An electron in an island with two mirror planes and 5 facets

In nm, the crystal is cut out by z ≥ 0, x ≤ 3 and y + 2z ≤ 6, with their images under sign changes of x and y. Bound the lowest eigenvalue λ of the continuum −∇² with hard walls, and the confinement energy 38.1λ/m meV for an effective mass of m = 0.13 electron masses.

Bounds are rounded outwards (lower ones down, upper ones up). Gaps, percentages and energies in meV come from the printed bounds.

facet | copies | corners | area | distance from (0, 0, 3/2) | copies×area/distance
z = 0 | 1 | (−3, −6, 0), (3, −6, 0), (3, 6, 0), (−3, 6, 0) | 72 | 3/2 | 48
x = 3 | 2 | (3, −6, 0), (3, 6, 0), (3, 0, 3) | 18 | 3 | 12
y + 2z = 6 | 2 | (−3, 0, 3), (3, 0, 3), (3, 6, 0), (−3, 6, 0) | 18√5 | 3√5/5 | 60

The volume is 36 + 36 + 36 = 108, and a ball of that volume has a lower level (Faber–Krahn), so λ ≥ 1.130. A trial state that is constant on scaled copies of the surface gives λ ≤ π²Σ(area/distance)/(3×volume) ≈ π²×120.00/(3×108.00), at most 3.656.

The section at height z has the area S = 72 − 24z for 0 ≤ z ≤ 3. By Faber–Krahn in the plane it costs at least V = (2.4048255…)²π/S, so the lowest level of −f″ + Vf is a lower bound. With each slab's least V, integrate −f″ + Vf = 1.63f downwards from f(3) = 0:

down to z | largest S | V ≥ | −f′/f
2.8 | 4.800 | 3.78 | 5.14
2.6 | 9.600 | 1.89 | 2.57
2.4 | 14.40 | 1.26 | 1.64
2.2 | 19.20 | 0.946 | 1.13
2 | 24.00 | 0.757 | 0.776
1.8 | 28.80 | 0.630 | 0.496
1.6 | 33.60 | 0.540 | 0.249
1.4 | 38.40 | 0.473 | 0.014
1.2 | 43.20 | 0.420 | −0.232
1 | 48.00 | 0.378 | −0.511
0.8 | 52.80 | 0.344 | −0.862
0.6 | 57.60 | 0.315 | −1.37
0.4 | 62.40 | 0.291 | −2.28
0.2 | 67.20 | 0.270 | −4.77
0 | 72.00 | 0.252 | −177

With no node, λ ≥ 1.63. Among states even under x → −x and y → −y, Liu's Crouzeix–Raviart bound (15973 faces) puts the first two levels above 1.88 and 3.38. Given the second, Lehmann–Goerisch turns each Ritz upper bound into a lower one, here with polynomials on 97 tetrahedra:

degree | functions | lower | upper | gap/upper | time
2 | 109 | 2.02 | 2.23 | 9.4% | 20 ms
3 | 388 | 2.1413 | 2.1471 | 0.27% | 40 ms
4 | 946 | 2.14455 | 2.14519 | 0.030% | 0.1 s
6 | 3287 | 2.144949 | 2.144982 | 0.0015% | 0.6 s

With 2.144949 ≤ λ ≤ 2.144982, the energy is 628.635 to 628.645 meV, of which Faber–Krahn proves 53% and the slices 76%. The lowest level that is odd under x → −x lies in [2.9653, 2.9682], by the same method, so it is 240.41 to 241.28 meV higher. The lowest level that is odd under y → −y lies in [3.3560, 3.3591], by the same method, so it is 354.92 to 355.84 meV higher.